Chiral XY chain with a biquadratic coupling in the potential 0.3(1 − cos x) + 0.8(1 − cos 3x)

An infinite classical chain has planar spins at angles xᵢ, and H = Σ [W(xᵢ₊₁ − xᵢ) + V(xᵢ)], with W(d) = 1 − cos(d − a) + 0.2(1 − cos 2d) and V(x) = 0.3(1 − cos x) + 0.8(1 − cos 3x). Bound the least energy per site, E₀, over all configurations and mean twists, for a = 40°, 60°, 80°, 110°, 140° and 155°.

Bounds are rounded outwards (lower ones down, upper ones up) after allowing for numerical error, so even a round value can move by one in the last place. Gaps come from the printed bounds.

Give the link from x to y the energy W(y − x) + (V(x) + V(y))/2 + u(y) − u(x). For any bounded u the last two terms telescope, so the cheapest link bounds E₀ from below. The symmetry (x, y) → (−y, −x) allows an odd u, so take u = Σ bₘ sin mx, with m = 1 to n. A linear program chooses the bₘ, and interval arithmetic on a refined grid, with a bound on the curvature between its points, proves each minimum. By periodicity only |y − x − a| ≤ π matters.

For a = 40°, the trial state, from a search of periodic ones, has every x = 0°. It gives E₀ ≤ 0.23396, while states with mean steps of 51.4° and 60° lie 239% and 260% higher (such comparisons use unrounded energies, and omit rivals with periods over 7 sites, which can lie closer or slightly lower). With u = 0 a cheapest link runs from about −5° to 5°, and changes sin x by 0.17, which a chain cannot do on average. Percentages are relative to the upper bound.

n | bₘ | lower bound | gap
0 | – | 0.1742 | 26%
1 | 0.66 | 0.23391 | 0.021%

For a = 60°, the trial state has every x = 0°. It gives E₀ ≤ 0.50001, while states with mean steps of 60° and 51.4° lie 52% and 59% higher. With u = 0 a cheapest link runs from about −8° to 8°, and changes sin x by 0.28.

n | bₘ | lower bound | gap
0 | – | 0.383 | 23%
1 | 0.445 | 0.4722 | 5.6%
2 | 0.57, 0.14 | 0.49995 | 0.012%

For a = 80°, the trial state takes x = 7.5°, 118.5°, 241.5°, 352.5° and repeats 360° further on, a mean step of 90°. It gives E₀ ≤ 0.78882, while states with mean steps of 72° and 102.9° lie 0.43% and 2.3% higher. With u = 0 a cheapest link runs from about −10° to 10°, and changes sin x by 0.35. A step is skipped if the linear program's unrounded optimum gains under 0.1% on the step before.

n | bₘ | lower bound | gap
0 | – | 0.658 | 17%
1 | 0.158 | 0.7079 | 10%
2 | 0.2377, 0.1221 | 0.78223 | 0.84%
3 | – | gains under 0.1% | –
5 | not listed | 0.78681 | 0.25%
8 | not listed | 0.78833 | 0.062%

For a = 110°, the trial state takes x = 0°, 118.3°, 241.7° and repeats 360° further on, a mean step of 120°. It gives E₀ ≤ 0.61265, while states with mean steps of 102.9° and 90° lie 16% and 27% higher. With u = 0 a cheapest link runs from about −120° to 2°, and changes sin x by 0.90.

n | bₘ | lower bound | gap
0 | – | 0.5367 | 12%
1 | 0.078 | 0.60610 | 1.1%
2 | – | gains under 0.1% | –
3 | 0.0594, −0.0263, 0.0551 | 0.61258 | 0.011%

For a = 140°, the trial state takes x = 0°, 118.3°, 241.7° and repeats 360° further on, a mean step of 120°. It gives E₀ ≤ 0.65773, while states with mean steps of 144° and 154.3° lie 14% and 20% higher. With u = 0 a cheapest link runs from about −126° to 8°, and changes sin x by 0.95.

n | bₘ | lower bound | gap
0 | – | 0.506 | 23%
1 | 0.06 | 0.5619 | 15%
2 | 0.0379, −0.0305 | 0.5627 | 14%
3 | 0.0589, −0.0268, 0.2270 | 0.65767 | 0.0091%

For a = 155°, the trial state takes x = 0°, 134.8°, 343.5°, 477.1°, 602.9°, 736.5°, 945.2° and repeats 1080° further on, a mean step of 154.3°. It gives E₀ ≤ 0.77584, while states with mean steps of 144° and 120° lie 0.035% and 0.30% higher. With u = 0 a cheapest link runs from about −129° to 11°, and changes sin x by 0.97.

n | bₘ | lower bound | gap
0 | – | 0.554 | 29%
1 | 0.05 | 0.602 | 22%
2 | – | gains under 0.1% | –
3 | 0.004, −0.081, 0.148 | 0.7252 | 6.5%
5 | not listed | 0.7368 | 5.0%
8 | not listed | 0.77182 | 0.52%

The lower bounds took 5 s.